Quantum Max Cut on a 3-regular graph with 12 vertices and 18 edges

On 12 qubits, hᵢⱼ = (1 − SWAPᵢⱼ)/2 projects on a singlet. Bound the top eigenvalue λ of Σ hᵢⱼ over the 18 edges 1–2, 1–7, 1–12, 2–3, 2–10, 3–4, 3–5, 4–5, 4–11, 5–6, 6–7, 6–9, 7–8, 8–9, 8–12, 9–10, 10–11, 11–12.

Bounds are rounded outwards (lower ones down, upper ones up). Percentages come from the printed bounds, and the share of λ that the matching achieves is rounded down.

Any state's score bounds λ from below. A maximum cut, {1,3,6,8,10,11} | {2,4,5,7,9,12}, misses 4–5, 10–11, and scores 16/2 as a product state. Singlets on the matching 1–12, 2–10, 3–5, 4–11, 6–9, 7–8 leave 1/4 on the other edges, and score 6 + 12/4 = 9.

From above, a star of d edges has Σh ≤ (d+1)/2, so the positive parts of 2⟨h⟩ − 1 form a fractional matching. Its dual, yᵢ + yⱼ ≥ 1 with y = 1/2 on every vertex, gives λ ≤ (18 + 6)/2 = 12.

Squares of Hermitian operators are nonnegative, and expand by h² = h and {hᵢⱼ, hᵢₖ} = (hᵢⱼ + hᵢₖ − hⱼₖ)/2.
  (7 − 2h₁,₂ − 4(h₁,₇ + h₁,₁₂))² = 49 − 16h₁,₂ − 28(h₁,₇ + h₁,₁₂) − 4(h₂,₇ + h₂,₁₂) − 8h₇,₁₂, weight 8
  (9 − 3h₁,₂ − 6h₂,₃ − 4h₂,₁₀)² = 81 − 30h₁,₂ − 51h₂,₃ − 38h₂,₁₀ − 9h₁,₃ − 6h₁,₁₀ − 12h₃,₁₀, weight 6
  (6 − 4h₅,₆ − 3h₆,₇ − 2h₆,₉)² = 36 − 22h₅,₆ − 18h₆,₇ − 13h₆,₉ − 6h₅,₇ − 4h₅,₉ − 3h₇,₉, weight 14
  (7 − 4(h₁,₇ + h₇,₈) − 3h₆,₇)² = 49 − 26(h₁,₇ + h₇,₈) − 21h₆,₇ − 6(h₁,₆ + h₆,₈) − 8h₁,₈, weight 3
  (5 − 3(h₇,₈ + h₈,₁₂) − 2h₈,₉)² = 25 − 13.5(h₇,₈ + h₈,₁₂) − 10h₈,₉ − 3(h₇,₉ + h₉,₁₂) − 4.5h₇,₁₂, weight 17
  (3 − (h₆,₉ + h₈,₉) − 2h₉,₁₀)² = 9 − 3.5(h₆,₉ + h₈,₉) − 6h₉,₁₀ − 0.5h₆,₈ − (h₆,₁₀ + h₈,₁₀), weight 30
  (6 − 2h₆,₉ − 3h₈,₉ − 4h₉,₁₀)² = 36 − 13h₆,₉ − 18h₈,₉ − 22h₉,₁₀ − 3h₆,₈ − 4h₆,₁₀ − 6h₈,₁₀, weight 2
  (2 − (h₂,₁₀ + h₉,₁₀ + h₁₀,₁₁))² = 4 − 2(h₂,₁₀ + h₉,₁₀ + h₁₀,₁₁) − 0.5(h₂,₉ + h₂,₁₁ + h₉,₁₁), weight 42
  (5 − 3h₄,₁₁ − 2(h₁₀,₁₁ + h₁₁,₁₂))² = 25 − 15h₄,₁₁ − 11(h₁₀,₁₁ + h₁₁,₁₂) − 3(h₄,₁₀ + h₄,₁₂) − 2h₁₀,₁₂, weight 21
  (2 − (h₁,₁₂ + h₈,₁₂ + h₁₁,₁₂))² = 4 − 2(h₁,₁₂ + h₈,₁₂ + h₁₁,₁₂) − 0.5(h₁,₈ + h₁,₁₁ + h₈,₁₁), weight 41
  (3 − 2(h₃,₄ + h₃,₅ + h₄,₅))² = 9 − 6(h₃,₄ + h₃,₅ + h₄,₅), weight 52
The weighted sum is ≥ 0, with constant 8×49 + 6×81 + 14×36 + 3×49 + 17×25 + 30×9 + 2×36 + 42×4 + 21×25 + 41×4 + 52×9 = 3621. Dropping non-edges, each coefficient of −h should reach 312:
  1–2: 8×16 + 6×30 = 308, short by 4
  1–7: 8×28 + 3×26 = 302, short by 10
  1–12: 8×28 + 41×2 = 306, short by 6
  2–3: 6×51 = 306, short by 6
  2–10: 6×38 + 42×2 = 312
  3–4: 52×6 = 312
  3–5: 52×6 = 312
  4–5: 52×6 = 312
  4–11: 21×15 = 315
  5–6: 14×22 = 308, short by 4
  6–7: 14×18 + 3×21 = 315
  6–9: 14×13 + 30×3.5 + 2×13 = 313
  7–8: 3×26 + 17×13.5 = 307.5, short by 4.5
  8–9: 17×10 + 30×3.5 + 2×18 = 311, short by 1
  8–12: 17×13.5 + 41×2 = 311.5, short by 0.5
  9–10: 30×6 + 2×22 + 42×2 = 308, short by 4
  10–11: 42×2 + 21×11 = 315
  11–12: 21×11 + 41×2 = 313
Since h ≤ 1, λ ≤ (3621 + 40)/312 < 11.7340.

Diagonalization certifies 10.7757 ≤ λ ≤ 10.7758. Measured from the lower end, the stars are 11% off and these squares 8.9%. At level k of a hierarchy, a semidefinite program finds the best sum of squares of degree-k polynomials in Paulis or swaps:
  Pauli level 1 (66 moments): λ ≤ 15.7208, 46% off
  swap level 1 (1551 moments, 0.9 s): λ ≤ 11.0885, 2.9% off
  Pauli level 2 (1551 moments, 2 s): λ ≤ 10.8724, 0.90% off

Uncertified ⟨h⟩ at swap level 1 (in brackets, the top eigenstate): 0.56 (0.53) on 1–2, 0.65 (0.64) on 1–7, 0.70 (0.71) on 1–12, 0.72 (0.72) on 2–3, 0.61 (0.61) on 2–10, 0.40 (0.29) on 3–4, 0.60 (0.65) on 3–5, 0.47 (0.42) on 4–5, 0.80 (0.88) on 4–11, 0.70 (0.65) on 5–6, 0.61 (0.59) on 6–7, 0.62 (0.65) on 6–9, 0.67 (0.68) on 7–8, 0.59 (0.56) on 8–9, 0.66 (0.67) on 8–12, 0.70 (0.67) on 9–10, 0.52 (0.45) on 10–11, 0.51 (0.40) on 11–12.

By the printed squares alone, the matching achieves 9/11.7340 ≥ 76.7% of λ.